Raising a lower bound with T1 and T2 operators, a few at a time: 5 electrons in 6 orbitals of HOO···CH₃···AlH₂ with C 1.83 Å from O5 and 2.38 Å from Al

The reacting complex HOO···CH₃···AlH₂, with C 1.83 Å from O5 and 2.38 Å from Al, in a straight line. Its heavy atoms lie in the xy plane. Bond lengths in Å: Al–H9 1.55. We keep 5 electrons in 6 localized ROHF/6-31G* orbitals of the doublet, and freeze the other 36. Filled in the mean field: 1 = σ(C–O5), 2 = σ(Al–H9). Half filled: 3 = sp(C) + p(O5) − sp(Al). Empty: 4 = pz(Al), 5 = σ*(Al–H9), 6 = σ*(C–Al).

Let a_p and b_p remove an up and a down electron from orbital p, and E_pq = a_p†a_q + b_p†b_q. Then H = Σ h_pq E_pq + ½ Σ (pq|rs) (E_pq E_rs − δ_qr E_ps) is defined by these rounded integrals, with h_pq = h_qp and (pq|rs) = (qp|rs) = (rs|pq). Any others are set to zero. That can drop small repulsion integrals, apart from their mean field, which we add to h. With that and the rounding, this H is only a model of the active space. Energies are in millihartree.
h11 = −1702, h22 = −1543, h33 = −1297, h44 = −1044, h55 = −897, h66 = −1097, h12 = 18, h13 = 56, h15 = 24, h16 = 25, h23 = 18, h25 = 64, h26 = −8, h35 = 65, h36 = 84, h56 = 65
(11|11) = 559, (11|22) = 140, (11|33) = 362, (11|44) = 161, (11|55) = 151, (11|66) = 386, (22|22) = 545, (22|33) = 213, (22|44) = 282, (22|55) = 443, (22|66) = 209, (33|33) = 337, (33|44) = 232, (33|55) = 223, (33|66) = 332, (44|44) = 314, (44|55) = 280, (44|66) = 228, (55|55) = 407, (55|66) = 219, (66|66) = 419
(13|13) = 126, (16|16) = 86, (23|23) = 15, (24|24) = 22, (25|25) = 98, (26|26) = 11, (34|34) = 18, (35|35) = 17, (36|36) = 82, (45|45) = 20, (46|46) = 16, (56|56) = 16
(11|13) = −127, (11|23) = −19, (11|25) = 8, (11|36) = −131, (11|56) = 10, (22|13) = 45, (22|15) = −12, (22|23) = 41, (22|25) = −93, (22|26) = 22, (22|35) = −44, (22|36) = 62, (22|56) = −50, (33|13) = −19, (33|16) = 8, (33|23) = −20, (33|25) = 13, (33|26) = −13, (33|36) = −28, (44|13) = 50, (44|25) = 24, (44|26) = −13, (44|36) = 56, (55|13) = 47, (55|23) = 28, (55|25) = −75, (55|26) = 16, (55|35) = −25, (55|36) = 58, (55|56) = −31, (66|13) = 17, (66|16) = −68, (66|23) = −19, (66|25) = 12, (66|26) = −12, (66|36) = −57, (66|56) = 10
(13|16) = −66, (13|26) = −8, (13|36) = 66, (16|36) = 8, (23|25) = −26, (23|26) = 12, (24|34) = −11, (24|45) = 18, (24|46) = −12, (25|26) = −24, (25|35) = 21, (25|56) = 19, (34|46) = 16, (35|56) = 15, (45|46) = −8

E₀ is the lowest energy of this finite-basis H for 5 electrons with total spin 1/2. ⟨H⟩ is linear in the moments γ_pq = ⟨E_pq⟩ and Γ(pq|rs) = ⟨E_pq E_rs⟩ − δ_qr γ_ps, the spin-free one- and two-electron reduced density matrices (RDMs). As H is real, we can take the state to be real, with γ_pq = γ_qp and Γ(pq|rs) = Γ(rs|pq) = Γ(qp|sr). Minimizing ⟨H⟩ over all values of the moments that meet a chosen set of necessary conditions is a semidefinite program, and gives a lower bound (the variational 2-RDM method, or bootstrap).

Our operators are the excitations E_pq, the triplet excitations M_pq = √6 b_p†a_q, the singlet pairs S_pq = b_q a_p + b_p a_q, the triplet pairs T_pq = √6 a_q a_p, the hole pairs S† and T†, and c_p = √2 a_p and c†. The square roots only clear fractions. Averaging a state over all directions of its spin leaves γ and Γ unchanged, so we always do so, for trial states too. Then γ and Γ determine the averages of our operators' products, through ⟨a_p†a_q⟩ = γ_pq/2, ⟨a_p†b_r†b_s a_q⟩ = [2Γ(pq|rs) + Γ(ps|rq)]/6 and ⟨a_p†a_r†a_s a_q⟩ = [Γ(pq|rs) − Γ(ps|rq)]/6, and the same with a and b exchanged.

The N-representability conditions that we impose are:
- Sum rules, two for the number of electrons and one for the total spin: Σ γ_pp = 5, Σ_r Γ(pq|rr) = 4γ_pq and Σ Γ(pq|qp) = −4.
- The square O†O has ⟨O†O⟩ ≥ 0 for every real combination O of the operators in a chosen basis, so that their moment matrix ⟨A†B⟩ is positive semidefinite. It has a block for each type of operator, and the constant 1 counts as type E. Complete blocks give the P (S, T), Q (S†, T†) and G (E, M) conditions.

For a cubic operator O, the three-body terms cancel in the anticommutator {O†, O} = O†O + OO†, which we take as its square. So ⟨{O†, O}⟩ ≥ 0 is one more condition on the same moments (Erdahl). Cubic operators in the basis get blocks of their own, with entries ⟨{A†, B}⟩. The blocks Ec and Ma hold the products E_pq c_r (spin 1/2) and M_pq a_r (spin 3/2), and if complete they give the T2 condition. Sc and Ta hold S_pq c_r (spin 1/2) and T_pq a_r (spin 3/2), and give T1. Not all are independent, as S_pq c_r + S_qr c_p + S_rp c_q = 0.

This H is small enough to diagonalize, so we do that first. To make a trial state, we take the main kets of the exact lowest state, and optimize and round their amplitudes. This trial state, which we don't normalize, gives an upper bound. In its kets, pq creates the singlet pair a_p†b_q† + a_q†b_p†, pp creates a_p†b_p†, and a lone p creates a_p†.
ψ = 500|11 22 3⟩ − 42|22 66 3⟩ − 41|11 55 3⟩ + 34|22 36 1⟩ − 30|22 33 6⟩ + 24|11 22 6⟩ − 23|22 33 1⟩ − 17|13 22 6⟩ − 16|11 44 2⟩ − 15|11 33 5⟩ + 12|11 55 2⟩ − 11|11 44 3⟩ + 11|11 56 3⟩ + 9|22 66 1⟩ + 5|11 33 6⟩ − 5|26 33 1⟩ + 4|11 33 2⟩ − 4|11 66 3⟩ − 3|11 22 5⟩ + 3|11 44 5⟩ − 3|36 55 1⟩ + 3|55 66 3⟩ + 2|11 36 2⟩ − 2|11 55 6⟩ + 2|33 44 2⟩ + 2|33 55 1⟩ + 2|33 55 6⟩ + 2|33 66 5⟩ + |11 25 3⟩ − |11 36 5⟩ + |13 44 2⟩ − |13 55 2⟩ + |13 55 6⟩ + |13 66 5⟩ + |26 55 1⟩ − |33 56 1⟩ − |36 44 2⟩ + |36 55 2⟩ + |44 66 2⟩
Its energy is U ≈ −5147.070, and its correlation energy, counted from its first ket, is 33. The orbitals hold 1.96, 1.98, 1.00, 0.00, 0.02 and 0.04 electrons. By the gap we mean U minus the lower bound, and by a gain or loss a rise or fall of the lower bound. We also use E₀ to judge our progress and decide when to stop.

We start with every linear and quadratic operator in the basis. The bound is then −5152.53.

At each step we look for single operators or small groups that would rule out the current minimizer, and shortlist them, mainly by cheap estimates that use ψ. We try each candidate by solving again, and keep the one that raises the bound most per operator. Those that we show or work through are picked afterwards: the winner, and a sample that favours large gains and violations. Choices are made before rounding, and ties or very near ties are broken arbitrarily. Gains, losses and computed bounds follow from the rounded gaps, so a very small gain or loss shows as zero. Moments, matrix entries, weights and other diagnostics are each rounded from unrounded values, so they can disagree in the last digits, or show as zero when small. Numbers are computed in floating point unless they are called proved. Proved bounds are rounded outwards, and the windows between them come from the printed numbers, as do percentages. By the minimizer we mean the optimal moments, taken near their analytic centre if they aren't unique.

The dual solution is a certificate: it writes ⟨H⟩ as the bound plus nonnegative terms, such as weighted squares. A term's slack is its value in ψ, so the slacks add up to the gap and show where the bound, or ψ, falls short. In a tight certificate, an operator's square can therefore have a large weight only if the operator nearly annihilates ψ. A certificate's split into squares isn't unique, so squares that we quote in different places can come from different splits. If a square averages to −v at the minimizer, forcing it up to zero should raise the bound by about kv²/2, where k is its stiffness. A new operator often gains more than that, since it allows other squares too. One extra solve gives the stiffness of every square: 1/k = gᵀ(∇²Φ)⁻¹g, where g is the gradient of that average with respect to the independent moments, and Φ = −μ Σ log det is the interior-point solver's barrier, summed over the blocks and scalar inequalities, at the central path's point with μ = gap/200.

Step 1. The gap is 5.46. We try 21 candidates, and show 8.
Slack in each block or other part of the certificate, leaving out any that rounds to zero: E 1.3, M 2.0, S 1.4, S† 0.7, T 0.1.
Terms with most slack, taking at most one from each block: the square of M16 + 0.41 M11 − 0.2 M13 + 0.17 M66 + … with weight 50 has 0.9; the square of S33 − 0.59 S36 + 0.51 S66 + 0.46 S16 + … with weight 20 has 0.6; the square of E11 + 0.91 E66 − 0.72 E36 − 1.7 + … with weight 81 has 0.6.
(a) The minimizer has Γ(13|13) = −0.021 (−0.006 in ψ; coefficient 126 in ⟨H⟩, counting every term with this moment) and Γ(11|66) = 0.011 (0.023 in ψ). For A = S11c6, B = S33c6 and C = S66c3,
⟨{A†, A}⟩ = 8 − 8γ11 − 4γ66 + 4Γ(11|11) + 4Γ(11|66) = 0.031
⟨{A†, B}⟩ = 4Γ(13|13) = −0.085, ⟨{B†, B}⟩ = 8 − 8γ33 − 4γ66 + 4Γ(33|33) + 4Γ(33|66) = 0.13
⟨{A†, C}⟩ = −4Γ(13|16) = −0.29, ⟨{B†, C}⟩ = 4γ36 − 4Γ(33|36) − 4Γ(36|66) = 0.16, ⟨{C†, C}⟩ = 8 − 4γ33 − 8γ66 + 4Γ(33|66) + 4Γ(66|66) = 4.00
So O = A + 0.5B + 0.05C has ⟨{O†, O}⟩ = −0.033, against 0.0092 in ψ.
Adding S11c6, S33c6 and S66c3 would give the enlarged matrix the lowest eigenvalue −0.025, whose eigenvector's square has stiffness 1200, which suggests a gain of 0.38. They gain 0.31, though none of them helps alone.
(b) The minimizer has γ33 = 0.984 (1.003 in ψ). For A = E35c2,
⟨{A†, A}⟩ = 2γ33 − Γ(22|33) + Γ(22|55) + 2Γ(35|53) = −0.0056
So O = A has ⟨{O†, O}⟩ = −0.0056, against 0.0058 in ψ.
Adding E35c2 would give eigenvalue −0.0056 and stiffness 940, so we expect 0.01. It gains 0.01.
(c) The minimizer has Γ(11|33) = 1.923 (1.957 in ψ) and Γ(13|31) = −0.947 (−0.969 in ψ; coefficient 126 in ⟨H⟩). For A = T13a6,
⟨{A†, A}⟩ = 6 − 3γ11 − 3γ33 − 3γ66 + Γ(11|33) + Γ(11|66) − Γ(13|31) − Γ(16|61) + Γ(33|66) − Γ(36|63) = −0.033
So O = A has ⟨{O†, O}⟩ = −0.033, against 0.0022 in ψ.
Adding T13a6 would give eigenvalue −0.033 and stiffness 1300, so we expect 0.71. It gains 0.81.
Gains from other candidates: E15c2 → 0.00; M11a3 → 0.02; M63a6 → 0.22; S11c6, S13c6 and S33c6 → 0.20; S26c5 → 0.01.
We keep T13a6.

Step 2. The gap is 4.65. We try 41 candidates, and show 7.
The off-diagonal moments that lower the minimizer's energy most, relative to ψ, are Γ(13|16) = 0.079 (0.062 in ψ; coefficient −132 in ⟨H⟩), Γ(16|16) = −0.188 (−0.162 in ψ; coefficient 86 in ⟨H⟩) and Γ(13|13) = −0.014 (−0.006 in ψ; coefficient 126 in ⟨H⟩).
Gains from some candidates: E12c5 → 0.01; M13a6, M61a3, M61a6 and M63a6 → 0.14; M22a3 → 0.00; M61a3, M61a6 and M63a6 → 0.04; S11c3, S33c1, S36c1 and S66c3 → 0.54; T12a6 → 0.10; T25a6 → 0.02.
A larger group can help where its members can't. So when progress is slow, we may also add many of a block's operators at once, and repeatedly drop those that the certificate needs least. Of the groups along the way that are small enough for one step (never over 14) and keep over 15% of the gain that the pruning starts with, we take the one that gains most per operator. Blocks that are hardly violated or lack fewer than four operators are left out. A dash means that the operators added gain too little to be worth pruning, or that pruning left no such group. In blocks Ec, Ma and Sc the pruning starts from only 64 of the missing operators.
block | lowest eigenvalue if complete | missing operators | gain from all | group left by pruning | its gain | per operator
Ec | −0.051 | 216 | 4.14 | E11c1, E11c3, E13c1, E13c3, E16c6, E31c1, E33c1, E36c1, E36c6, E63c1 | 0.72 | 0.072
Ma | −0.038 | 90 | 2.51 | M11a3, M11a6, M13a6, M61a3, M61a6, M63a6 | 0.80 | 0.13
Sc | −0.045 | 90 | 3.54 | S11c3, S11c6, S13c4, S16c4, S33c1, S33c6, S66c1, S66c3, S66c4 | 0.50 | 0.056
Ta | −0.011 | 19 | 0.25 | – | – | –
We keep S11c3, S33c1, S36c1 and S66c3.

Step 3. The gap is 4.11. We try 31 candidates, and show 10.
The minimizer has Γ(11|33) = 1.941 (1.957 in ψ). For A = S13c6, B = S11c3 and C = S66c3,
⟨{A†, A}⟩ = 4 − 2γ11 − 2γ33 − 2γ66 + 2Γ(11|33) + Γ(11|66) + 2Γ(13|31) + Γ(33|66) = 0.0248
⟨{A†, B}⟩ = 2γ16 − 2Γ(11|16) + 2Γ(13|36) = −0.270, ⟨{B†, B}⟩ = 8 − 8γ11 − 4γ33 + 4Γ(11|11) + 4Γ(11|33) = 3.91
⟨{A†, C}⟩ = 2γ16 − 2Γ(13|36) − 2Γ(16|33) − 2Γ(16|66) = 0.260, ⟨{B†, C}⟩ = 4Γ(16|16) = −0.72, ⟨{C†, C}⟩ = 8 − 4γ33 − 8γ66 + 4Γ(33|66) + 4Γ(66|66) = 3.96
So O = A + 0.06B − 0.05C has ⟨{O†, O}⟩ = −0.0053, against 0.0024 in ψ.
Adding S13c6 would give eigenvalue −0.0083 and stiffness 2500, so we expect 0.09. It gains 0.12.
Other candidates:
add | lowest eigenvector of the enlarged matrix | eigenvalue −v | eigenvector's square in ψ | k | kv²/2 | gain
M11a6, M31a6, M61a6 | 0.8 M31a6 + 0.5 M61a6 − 0.4 M11a6 | −0.015 | 0.0063 | 2600 | 0.29 | 0.35
M63a6 | M63a6 | −0.0028 | 0.027 | 700 | <0.01 | 0.00
S11c6 | 0.8 S11c6 + 0.5 S36c1 − 0.4 S33c1 + 0.1 S66c3 + … | −0.012 | 0.0039 | 1700 | 0.12 | 0.19
S26c1 | 0.8 S36c1 − 0.4 S33c1 + 0.4 S26c1 − 0.08 S11c3 + … | −0.0020 | 0.0022 | 3300 | 0.01 | 0.01
S35c1 | 0.9 S36c1 − 0.5 S33c1 + 0.1 S35c1 − 0.08 S11c3 + … | −0.00050 | 0.0017 | 17000 | <0.01 | 0.00
S35c2 | 0.8 S36c1 − 0.5 S33c1 + 0.3 S35c2 − 0.08 S11c3 + … | −0.00064 | 0.0013 | 8900 | <0.01 | 0.00
S66c1 | 0.7 S36c1 − 0.5 S66c1 − 0.5 S33c1 − 0.05 S11c3 + … | −0.014 | 0.0014 | 3400 | 0.33 | 0.29
T12a6 | 0.9 T13a6 − 0.3 T12a6 | −0.0047 | 0.0046 | 4100 | 0.05 | 0.09
T12a6, T15a6 | 0.9 T13a6 − 0.3 T12a6 + 0.2 T15a6 | −0.0074 | 0.0070 | 3000 | 0.08 | 0.16
We keep S66c1, which takes three electrons from σ(C–O5) and σ*(C–Al). Since S66c1 takes an electron from the nearly empty σ*(C–Al), and its adjoint puts an electron into the nearly full σ(C–O5), both nearly annihilate ψ, and its square averages to only 0.010 there. The new certificate has S66c1 in the square of S36c1 − 0.57 S33c1 − 0.3 S66c1 − 0.09 S11c3 + …, with weight 39, and its cross terms with S66c1 supply −46 of the coefficient −262 of Γ(11|36) in ⟨H⟩.

Step 4. The gap is 3.82. We try 30 candidates, and show 12.
Slack by part: E 1.30, M 0.89, S 0.82, S† 0.56, T 0.10, Sc 0.05, Ta 0.10.
Terms with most slack: the square of E13 − 0.35 E66 − 0.33 E11 + 0.42 + … with weight 79 has 0.7; the square of S44 + 0.38 S25 + 0.36 S16 − 0.22 S56 + … with weight 32 has 0.5; the square of M16 + 0.13 M36 + 0.12 M25 − 0.11 M33 + … with weight 90 has 0.42.
(a) The minimizer has Γ(11|33) = 1.935 (1.957 in ψ). For A = S13c6, B = S11c3 and C = S66c3,
⟨{A†, A}⟩ = 4 − 2γ11 − 2γ33 − 2γ66 + 2Γ(11|33) + Γ(11|66) + 2Γ(13|31) + Γ(33|66) = 0.0296
⟨{A†, B}⟩ = 2γ16 − 2Γ(11|16) + 2Γ(13|36) = −0.282, ⟨{B†, B}⟩ = 8 − 8γ11 − 4γ33 + 4Γ(11|11) + 4Γ(11|33) = 3.90
⟨{A†, C}⟩ = 2γ16 − 2Γ(13|36) − 2Γ(16|33) − 2Γ(16|66) = 0.269, ⟨{B†, C}⟩ = 4Γ(16|16) = −0.71, ⟨{C†, C}⟩ = 8 − 4γ33 − 8γ66 + 4Γ(33|66) + 4Γ(66|66) = 3.97
So O = A + 0.06B − 0.06C has ⟨{O†, O}⟩ = −0.0031, against 0.0018 in ψ.
Adding S13c6 would give eigenvalue −0.0063 and stiffness 3200, so we expect 0.06. It gains 0.12.
(b) The minimizer has Γ(11|33) = 1.935 (1.957 in ψ) and γ23 = −0.017 (−0.007 in ψ; coefficient 36 in ⟨H⟩). For A = T13a6 and B = T12a6,
⟨{A†, A}⟩ = 6 − 3γ11 − 3γ33 − 3γ66 + Γ(11|33) + Γ(11|66) − Γ(13|31) − Γ(16|61) + Γ(33|66) − Γ(36|63) = 0
⟨{A†, B}⟩ = −3γ23 + Γ(11|23) − Γ(12|31) + Γ(23|66) − Γ(26|63) = 0.0115, ⟨{B†, B}⟩ = 6 − 3γ11 − 3γ22 − 3γ66 + Γ(11|22) + Γ(11|66) − Γ(12|21) − Γ(16|61) + Γ(22|66) − Γ(26|62) = 0.033
So O = A − 0.3B has ⟨{O†, O}⟩ = −0.0039, against 0.0039 in ψ.
Adding T12a6 would give eigenvalue −0.0036 and stiffness 6000, so we expect 0.04. It gains 0.08.
(c) The minimizer has Γ(11|66) = 0.016 (0.023 in ψ) and Γ(13|13) = −0.014 (−0.006 in ψ; coefficient 126 in ⟨H⟩). For A = S11c6, B = S33c6 and C = S66c3,
⟨{A†, A}⟩ = 8 − 8γ11 − 4γ66 + 4Γ(11|11) + 4Γ(11|66) = 0.028
⟨{A†, B}⟩ = 4Γ(13|13) = −0.057, ⟨{B†, B}⟩ = 8 − 8γ33 − 4γ66 + 4Γ(33|33) + 4Γ(33|66) = 0.109
⟨{A†, C}⟩ = −4Γ(13|16) = −0.29, ⟨{B†, C}⟩ = 4γ36 − 4Γ(33|36) − 4Γ(36|66) = 0.20, ⟨{C†, C}⟩ = 8 − 4γ33 − 8γ66 + 4Γ(33|66) + 4Γ(66|66) = 3.97
So O = A + 0.4B + 0.05C has ⟨{O†, O}⟩ = −0.011, against 0.0085 in ψ.
Adding S11c6 and S33c6 would give eigenvalue −0.018 and stiffness 2100, so we expect 0.34. They gain 0.51, and separately they gain 0.10 and 0.03.
Gains from other candidates: M11a6, M31a6 and M61a6 → 0.30; M22a3 → 0.00; S11c6 → 0.10; S16c3 → 0.12; S23c1 → 0.02; S26c1 → 0.01; S26c5 → 0.00; S33c6 → 0.03; S56c1 → 0.01.
We keep S11c6 and S33c6.

Step 5. The gap is 3.31. We try 31 candidates, and show 9.
(a) The minimizer has Γ(11|33) = 1.936 (1.957 in ψ). For A = S13c6, B = S11c6, C = S66c3 and D = S11c3,
⟨{A†, A}⟩ = 4 − 2γ11 − 2γ33 − 2γ66 + 2Γ(11|33) + Γ(11|66) + 2Γ(13|31) + Γ(33|66) = 0.0331
⟨{A†, B}⟩ = −4γ13 + 4Γ(11|13) + 2Γ(13|66) = −0.0247, ⟨{B†, B}⟩ = 8 − 8γ11 − 4γ66 + 4Γ(11|11) + 4Γ(11|66) = 0.034
⟨{A†, C}⟩ = 2γ16 − 2Γ(13|36) − 2Γ(16|33) − 2Γ(16|66) = 0.282, ⟨{B†, C}⟩ = −4Γ(13|16) = −0.271, ⟨{C†, C}⟩ = 8 − 4γ33 − 8γ66 + 4Γ(33|66) + 4Γ(66|66) = 3.95
⟨{A†, D}⟩ = 2γ16 − 2Γ(11|16) + 2Γ(13|36) = −0.288, ⟨{B†, D}⟩ = −4γ36 + 4Γ(11|36) = 0.222, ⟨{C†, D}⟩ = 4Γ(16|16) = −0.70, ⟨{D†, D}⟩ = 8 − 8γ11 − 4γ33 + 4Γ(11|11) + 4Γ(11|33) = 3.89
So O = A − 0.5B − 0.1C + 0.08D has ⟨{O†, O}⟩ = −0.0054, against 0.0031 in ψ.
Adding S13c6 would give eigenvalue −0.0070 and stiffness 7100, so we expect 0.17. It gains 0.22.
(b) The minimizer has Γ(11|33) = 1.936 (1.957 in ψ) and γ23 = −0.014 (−0.007 in ψ; coefficient 36 in ⟨H⟩). For A = T13a6 and B = T12a6,
⟨{A†, A}⟩ = 6 − 3γ11 − 3γ33 − 3γ66 + Γ(11|33) + Γ(11|66) − Γ(13|31) − Γ(16|61) + Γ(33|66) − Γ(36|63) = 0
⟨{A†, B}⟩ = −3γ23 + Γ(11|23) − Γ(12|31) + Γ(23|66) − Γ(26|63) = 0.0125, ⟨{B†, B}⟩ = 6 − 3γ11 − 3γ22 − 3γ66 + Γ(11|22) + Γ(11|66) − Γ(12|21) − Γ(16|61) + Γ(22|66) − Γ(26|62) = 0.042
So O = A − 0.3B has ⟨{O†, O}⟩ = −0.0037, against 0.0039 in ψ.
Adding T12a6 would give eigenvalue −0.0035 and stiffness 5000, so we expect 0.03. It gains 0.05.
Gains from other candidates: M11a3, M61a6 and M63a6 → 0.15; S12c6 → 0.02; S16c3 → 0.22; S23c1 → 0.06; S33c2 → 0.04; S55c1 → 0.02; S66c2 → 0.01.
We keep S13c6. Since S13c6 takes an electron from the nearly empty σ*(C–Al), and its adjoint puts an electron into the nearly full σ(C–O5), both nearly annihilate ψ, and its square averages to only 0.037 there. The new certificate has S13c6 in the square of S11c6 − 0.99 S13c6 − 0.81 S33c1 + 0.8 S36c1 + …, with weight 20, and its cross terms with S13c6 supply 32 of the coefficient 126 of Γ(13|31) in ⟨H⟩.

Step 6. The gap is 3.09. We try 31 candidates, and show 8.
Off the diagonal, the energy is lowered most by Γ(22|26) = −0.030 (−0.003 in ψ; coefficient 44 in ⟨H⟩), Γ(24|34) = 0.08 (0.03 in ψ; coefficient −22 in ⟨H⟩) and Γ(25|26) = 0.061 (0.045 in ψ; coefficient −48 in ⟨H⟩).
add | eigenvector | −v | in ψ | k | kv²/2 | gain
M22a4, M42a3 | M22a4 + 0.08 M42a3 | −0.015 | 0.0090 | 2000 | 0.23 | 0.22
S11c2 | 0.7 S11c6 − 0.6 S13c6 − 0.3 S33c1 + 0.021 S11c2 + … | −0.0034 | 0.0048 | 19000 | 0.11 | 0.16
S11c5 | 0.8 S11c6 − 0.4 S13c6 − 0.3 S33c1 + 0.08 S11c5 + … | −0.00085 | 0.0024 | 30000 | 0.01 | 0.03
S13c5 | 0.6 S66c1 + 0.5 S13c6 − 0.5 S36c1 − 0.1 S13c5 + … | −0.00055 | 0.0017 | 39000 | 0.01 | 0.02
S16c2 | 0.7 S11c6 − 0.5 S16c2 + 0.4 S66c1 + 0.2 S33c6 + … | −0.0037 | 0.0039 | 3600 | 0.02 | 0.06
S33c2, S35c2 | 0.6 S35c2 + 0.5 S11c6 − 0.4 S33c1 − 0.3 S13c6 + … | −0.0047 | 0.0058 | 1700 | 0.02 | 0.08
S36c2 | 0.7 S11c6 − 0.5 S13c6 + 0.4 S66c1 + 0.2 S36c2 + … | −0.0038 | 0.0056 | 9700 | 0.07 | 0.13
T12a6 | T13a6 − 0.3 T12a6 | −0.0037 | 0.0033 | 3900 | 0.03 | 0.04
We keep S11c2, which takes three electrons from σ(C–O5) and σ(Al–H9).

Step 7. The gap is 2.930. We try 31 candidates, and show 11.
(a) The minimizer has Γ(11|33) = 1.937 (1.957 in ψ) and Γ(13|31) = −0.958 (−0.969 in ψ; coefficient 126 in ⟨H⟩). For A = T13a6 and B = T12a6,
⟨{A†, A}⟩ = 6 − 3γ11 − 3γ33 − 3γ66 + Γ(11|33) + Γ(11|66) − Γ(13|31) − Γ(16|61) + Γ(33|66) − Γ(36|63) = 0
⟨{A†, B}⟩ = −3γ23 + Γ(11|23) − Γ(12|31) + Γ(23|66) − Γ(26|63) = 0.0091, ⟨{B†, B}⟩ = 6 − 3γ11 − 3γ22 − 3γ66 + Γ(11|22) + Γ(11|66) − Γ(12|21) − Γ(16|61) + Γ(22|66) − Γ(26|62) = 0.043
So O = A − 0.2B has ⟨{O†, O}⟩ = −0.0019, against 0.0025 in ψ.
Adding T12a6 would give eigenvalue −0.0018 and stiffness 5700, so we expect 0.009. It gains 0.018.
(b) The minimizer has Γ(24|34) = 0.08 (0.03 in ψ; coefficient −22 in ⟨H⟩). For A = M22a4 and B = M42a3,
⟨{A†, A}⟩ = 3γ22 − 3Γ(22|22) − Γ(22|44) − 2Γ(24|42) = 0.002
⟨{A†, B}⟩ = −3Γ(24|34) = −0.229, ⟨{B†, B}⟩ = 3γ44 + Γ(22|33) − 2Γ(22|44) − Γ(23|32) − Γ(24|42) − 2Γ(33|44) − Γ(34|43) = 2.98
So O = A + 0.1B has ⟨{O†, O}⟩ = −0.014, against 0.017 in ψ.
Adding M22a4 and M42a3 would give eigenvalue −0.015 and stiffness 2200, so we expect 0.25. They gain 0.243, though neither helps alone.
Gains from other candidates: M11a6, M31a6 and M61a6 → 0.167; S13c2 → 0.044; S22c1 → 0.033; S26c1 → 0.012; S33c2 → 0.027; S35c2 → 0.006; S36c2 → 0.047; S55c1 → 0.021; T25a6 → 0.004.
We keep M22a4 and M42a3. To see why M22a4 and M42a3 go together, note that M22a4|11 44 2⟩ = M42a3|11 22 3⟩. These kets have amplitudes −16 and 500 in ψ, so they cancel in M22a4 + 0.032 M42a3. Its square averages to 0.0027 in ψ, against 0.0056 for M22a4 alone. The new certificate has M42a3 in the square of M22a4 + 0.06 M42a3, with weight 26, and its cross terms with M42a3 supply −10 of the coefficient −22 of Γ(24|34) in ⟨H⟩.

Step 8. The gap is 2.687. We try 48 candidates, and show 7.
Slack by part: E 0.55, M 0.59, S 0.50, S† 0.46, T 0.07, Ma 0.16, Sc 0.30, Ta 0.06.
Terms with most slack: the square of M16 − 0.1 M33 + 0.09 M25 − 0.08 M61 + … with weight 135 has 0.28; the square of S11c6 − 0.64 S13c6 − 0.39 S33c1 + 0.28 S33c6 + … with weight 40 has 0.27.
Gains from some candidates: M11a6, M31a6 and M61a6 → 0.138; S16c2 → 0.050; S23c5, S23c6 and S33c5 → 0.080; S23c6 → 0.021; S33c5 and S36c2 → 0.074; S36c2 → 0.042; T12a6 → 0.022.
We again add many operators at once and prune them. In blocks Ec, Ma and Sc the pruning starts from only 64 of the missing operators.
block | lowest eigenvalue if complete | missing operators | gain from all | group left by pruning | its gain | per operator
Ec | −0.048 | 216 | 2.218 | E22c3, E23c2, E23c5, E24c4, E25c5, E26c5, E34c4, E35c2, E44c2, E52c5, E65c2 | 0.302 | 0.027
Ma | −0.032 | 88 | 1.404 | M11a3, M11a6, M31a6, M61a6, M63a6 | 0.193 | 0.039
Sc | −0.038 | 81 | 1.627 | S13c4, S16c4, S22c4, S23c4, S24c5, S36c4, S55c4, S66c4 | 0.357 | 0.045
Ta | −0.0073 | 19 | 0.058 | – | – | –
We keep S16c2, which takes three electrons from σ(C–O5), σ(Al–H9) and σ*(C–Al).

Step 9. The gap is 2.637. We try 48 candidates, and show 4.
Gains from some candidates: M11a6, M31a6 and M61a6 → 0.109; S11c5 → 0.032; S22c1 → 0.039; T25a6 → 0.005.
We again add many operators at once and prune them. In blocks Ec, Ma and Sc the pruning starts from only 64 of the missing operators.
block | lowest eigenvalue if complete | missing operators | gain from all | group left by pruning | its gain | per operator
Ec | −0.047 | 216 | 2.168 | E22c3, E23c2, E23c5, E24c4, E25c5, E26c5, E34c4, E35c2, E44c2, E52c5, E65c2 | 0.276 | 0.025
Ma | −0.031 | 88 | 1.355 | M11a3, M11a6, M13a6, M61a3, M61a6, M62a6, M63a6 | 0.238 | 0.034
Sc | −0.037 | 80 | 1.577 | S13c4, S16c4, S36c4, S66c4 | 0.236 | 0.059
Ta | −0.0062 | 19 | 0.038 | – | – | –
We keep S13c4, S16c4, S36c4 and S66c4.

Step 10. The gap is 2.401. We try 49 candidates, and show 10.
add | eigenvector | −v | in ψ | k | kv²/2 | gain
M11a6, M31a6, M61a6 | 0.8 M31a6 − 0.5 M11a6 + 0.3 M61a6 | −0.0065 | 0.0030 | 4800 | 0.10 | 0.104
M22a3 | M22a3 | −0.0064 | 0.0056 | 480 | 0.010 | 0.008
M32a4 | M22a4 − 0.2 M32a4 + 0.05 M42a3 | −0.0015 | 0.0081 | 5900 | 0.007 | 0.018
S13c2, S35c2, S36c2 | 0.8 S35c2 + 0.4 S16c2 − 0.4 S36c2 − 0.2 S33c1 + … | −0.0059 | 0.0057 | 890 | 0.015 | 0.046
S14c2 | S14c2 − 0.3 S13c4 + 0.1 S16c4 − 0.03 S36c4 + … | −0.0040 | 0.0032 | 330 | 0.003 | 0.007
S22c1 | 0.8 S66c1 + 0.5 S11c6 − 0.2 S33c1 + 0.019 S22c1 + … | −0.0018 | 0.0026 | 5800 | 0.009 | 0.043
S23c6, S33c5 | 0.6 S11c6 + 0.4 S33c6 − 0.3 S33c1 + 0.3 S16c2 + … | −0.0020 | 0.0059 | 2400 | 0.005 | 0.018
S24c3, S24c5 | 0.9 S24c5 − 0.4 S24c3 + 0.1 S16c4 − 0.09 S13c4 + … | −0.0034 | 0.0031 | 4000 | 0.023 | 0.030
S24c5 | 0.9 S24c5 + 0.3 S16c4 − 0.2 S13c4 + … | −0.00055 | 0.0044 | 5200 | 0.001 | 0.001
T15a6 | T13a6 + 0.2 T15a6 | −0.0014 | 0.0036 | 7000 | 0.007 | 0.016
We keep S22c1, which takes three electrons from σ(C–O5) and σ(Al–H9).

At steps 7 and 10 we also tried adding many operators at once and pruning them, but got no better small group. With 18 operators added, the bound is −5149.428 and the gap is 2.358. We stop here, after trying two more steps and undoing them, because they gain little per operator. The first one's best candidate, S15c2 and S36c2, would gain 0.067, which is only 0.034 per operator. Adding many operators at once and pruning them gives no better small group.

To judge what completing one block would gain, we can add up kv²/2 over the negative eigenvectors that it would have at the last minimizer:
block | lowest eigenvalue | Σ kv²/2 | gain
Ec | −0.037 | 3.9 | 1.889
Ma | −0.022 | 0.85 | 1.155
Sc | −0.033 | 0.89 | 1.298
Ta | −0.0043 | 0.013 | 0.043
Completing every cubic block would leave a gap of 0.385.

To see which of the first 9 choices still matter, we take each out of the final basis in turn:
operators | gain when added | loss if removed now
T13a6 | 0.81 | 0.226
S11c3, S33c1, S36c1, S66c3 | 0.54 | 1.83
S66c1 | 0.29 | 0.414
S11c6, S33c6 | 0.51 | 0.78
S13c6 | 0.22 | 0.310
S11c2 | 0.16 | 0.140
M22a4, M42a3 | 0.243 | 0.109
S16c2 | 0.050 | 0.038
S13c4, S16c4, S36c4, S66c4 | 0.236 | 0.240

The sum-of-squares certificate for the conditions that we chose, rounded to rational numbers and verified in exact arithmetic, proves E₀ ≥ −5149.429. These are some of its main squares:
weight | operator | slack
127 | M16 − 0.1 M33 − 0.08 M61 − 0.07 M36 + … | 0.26
96 | S22† − 0.19 S25† + 0.1 S23† + 0.09 S26† + … | 0.22
67 | M25 − 0.29 M55 + 0.21 M22 + 0.17 M35 + … | 0.14
41 | S16c4 − 0.87 S13c4 − 0.07 S36c4 − 0.03 S66c4 | 0.04
40 | S11c6 − 0.63 S13c6 − 0.36 S33c1 + 0.28 S66c1 + … | 0.26
26 | S36c1 − 0.9 S66c1 − 0.61 S33c1 − 0.38 S13c6 + … | 0.04
Note that (S13c4)†|22 36 1⟩ = −(S36c4)†|11 22 3⟩ and (S13c4)†|13 22 6⟩ = 2 (S36c4)†|11 22 3⟩. In ψ, |22 36 1⟩, |13 22 6⟩ and |11 22 3⟩ have amplitudes 34, −17 and 500, so they cancel in the adjoint of S13c4 + 0.14 S36c4. Its square averages to 0.0093 in ψ, against 0.051 for S13c4 alone.

With the trial state, we have proved −5149.429 ≤ E₀ ≤ −5147.070, a window of 2.359, or 7.1% of ψ's correlation energy. Our earlier diagonalization gave E₀ ≈ −5147.191, so the lower bound is off by 2.238 and the upper by 0.121.